Two-sided bounds on the detachment energies of BeCl⁻

BeCl⁻ has a bond of 1.95 Å, with z pointing from Be to Cl. Ĥ is the Coulomb Hamiltonian of 10 electrons (12 more are frozen) in 8 orbitals: 5σ² 6σ² 2π⁴ 7σ² of Hartree–Fock (RHF) in aug-cc-pVDZ, and the 3 virtual combinations closest to the ANO-RCC-MB space. Its rounded integrals define a finite-basis problem, not the continuum one. Energies are in eV, with totals counted from E(RHF) = −474.183 Eh. The Fock levels are 5σ −24.09 (87% on Cl), 6σ −9.41 (88% on Cl), 2π −7.64 (96% on Cl), 7σ −1.25 (97% on Be), 3π 8.68 (96% on Be) and 8σ 13.80 (78% on Be). Percentages are uncertified weights of orbitals on atoms and, below, of vectors in excitations i → a of the RHF determinant (only the largest are listed).

ψ is the lowest of 328 ¹A₁ states (in C₂v). Bound the vertical detachment energies I₁ ≤ I₂ ≤ …, counted within each symmetry, to ²A₁ and ²B₂ states of BeCl in the same orbitals, with trial spaces of up to n + 1 holes and n particles (1h, 2h1p, …) and sharp floors under higher levels. Bounds are rounded outwards. Widths are taken from the printed bounds; other table entries, intermediate steps and diagnostics use unrounded values.

As exceptions, the intervals for I + ε and comparisons between bounds come from the printed numbers. In the tables, the Ritz value θ₁ is an upper bound, and so is rounded up.

A converged Temple bound fixes ψ's energy at −0.7884. Counted from there, Ritz values θ_j are upper bounds on I_j. Let W be the Gram matrix of their residuals, with W₁₁ = σ₁². Let β_m be level m + 1, rounded down after an untimed diagonalization and proved by a Cholesky factorization, so that I_(m+1) ≥ β_m. If θ_m < β_m, the eigenvalues of the m×m matrix θ_j δ_jk − W_jk/√((β_m − θ_j)(β_m − θ_k)) are lower bounds on I₁ to I_m (Lehmann; Temple for m = 1).

²A₁ has 616 states, beginning with 96% 7σ hole, 56% 6σ hole, 96% 2π 7σ → 3π and 52% 2π 7σ → 3π, and β₁ = 8.15, β₂ = 8.25 and β₃ = 8.97. The bare 7σ hole has θ = 1.251 + 0.788, and 29% of its variance is from 2h1p terms; its largest part is 17% 6σ 2π 7σ → 3π 8σ. At 4h3p, θ₁ = 1.386, θ₂ = 8.160, W₁₁ = 0.09162, W₂₂ = 0.3434 and |W₁₂| = 0.08993. Temple gives I₁ ≥ 1.386 − 0.09162/(8.15 − 1.386) ≈ 1.37. For m = 2 the diagonal is 1.386 − 0.09162/6.864 = 1.37 and 8.160 − 0.3434/0.090 = 4.34, and the coupling 0.08993/√(6.864×0.090) = 0.114, so I₁ ≥ 1.36 and I₂ ≥ 4.34.
space | size | ms | θ₁ | σ₁ | I₁ ≥ (m = 1) | I₁ ≥ (m = 2) | I₁ ≥ (m = 3) | I₂ without β₁
1h | 3 | 0.9 | 2.04 | 3.67 | −0.17 | – | – | ≤ 10.20
2h1p | 26 | 0.7 | 1.77 | 3.46 | −0.11 | – | – | ≤ 8.97
3h2p | 129 | 1 | 1.391 | 0.625 | 1.332 | −75.005 | 1.338 | [4.23, 8.23]
4h3p | 334 | 4 | 1.387 | 0.303 | 1.372 | 1.368 | 1.373 | [7.73, 8.17]
5h4p | 528 | 12 | 1.3849 | 0.0912 | 1.3836 | 1.3836 | 1.3837 | [8.125, 8.155]
6h5p | 602 | 15 | 1.3848 | 0.00824 | 1.3847 | 1.3847 | 1.3847 | [8.1541, 8.1545]
At 3h2p, m = 2 is 1300 times looser than Temple.

²B₂ has 588 states, beginning with 95% 7σ² → 3π, 83% 2π hole, 91% 6σ 7σ → 3π and 90% 2π 7σ² → 3π², and β₁ = 6.70, β₂ = 10.41 and β₃ = 11.98. The bare 2π hole has θ = 7.638 + 0.788, and 54% of its variance is from 2h1p terms; its largest part is 18% 2π² → 3π. At 3h2p, Temple gives I₁ ≥ 4.898 − 2.833²/(6.70 − 4.898) ≈ 0.44.
space | size | ms | θ₁ | σ₁ | I₁ ≥ (m = 1) | I₁ ≥ (m = 2) | I₁ ≥ (m = 3) | I₂ without β₁
1h | 1 | 0.4 | 8.43 | 5.42 | – | – | – | –
2h1p | 20 | 0.7 | 5.11 | 3.28 | −1.66 | 3.07 | −6.59 | [4.30, 7.52]
3h2p | 117 | 1 | 4.90 | 2.83 | 0.44 | 3.44 | 3.60 | [6.29, 6.77]
4h3p | 320 | 4 | 4.667 | 0.423 | 4.578 | 4.635 | 4.641 | [6.652, 6.706]
5h4p | 506 | 9 | 4.6641 | 0.185 | 4.6471 | 4.6580 | 4.6592 | [6.6961, 6.7006]
6h5p | 578 | 14 | 4.6636 | 0.0410 | 4.6627 | 4.6632 | 4.6633 | [6.7002, 6.7003]
At 5h4p, m = 3 is 3.5 times as tight as Temple.

The best bounds, including those from β, compare with Koopmans' theorem (ε is the Fock level, as rounded) as follows, for the distinct tabulated levels enclosed to within 2 eV:
state | largest part | I | width/I | Koopmans' −ε | I + ε
1 ²A₁ | 96% 7σ hole | [1.3847, 1.3848] | 0.0072% | 1.25 | [0.1347, 0.1348]
1 ²B₂ | 95% 7σ² → 3π | [4.6633, 4.6636] | 0.0064% | – | –
2 ²B₂ | 83% 2π hole | [6.7002, 6.7003] | 0.0015% | 7.64 | [−0.9398, −0.9397]
2 ²A₁ | 56% 6σ hole | [8.1541, 8.1545] | 0.0049% | 9.41 | [−1.2559, −1.2555]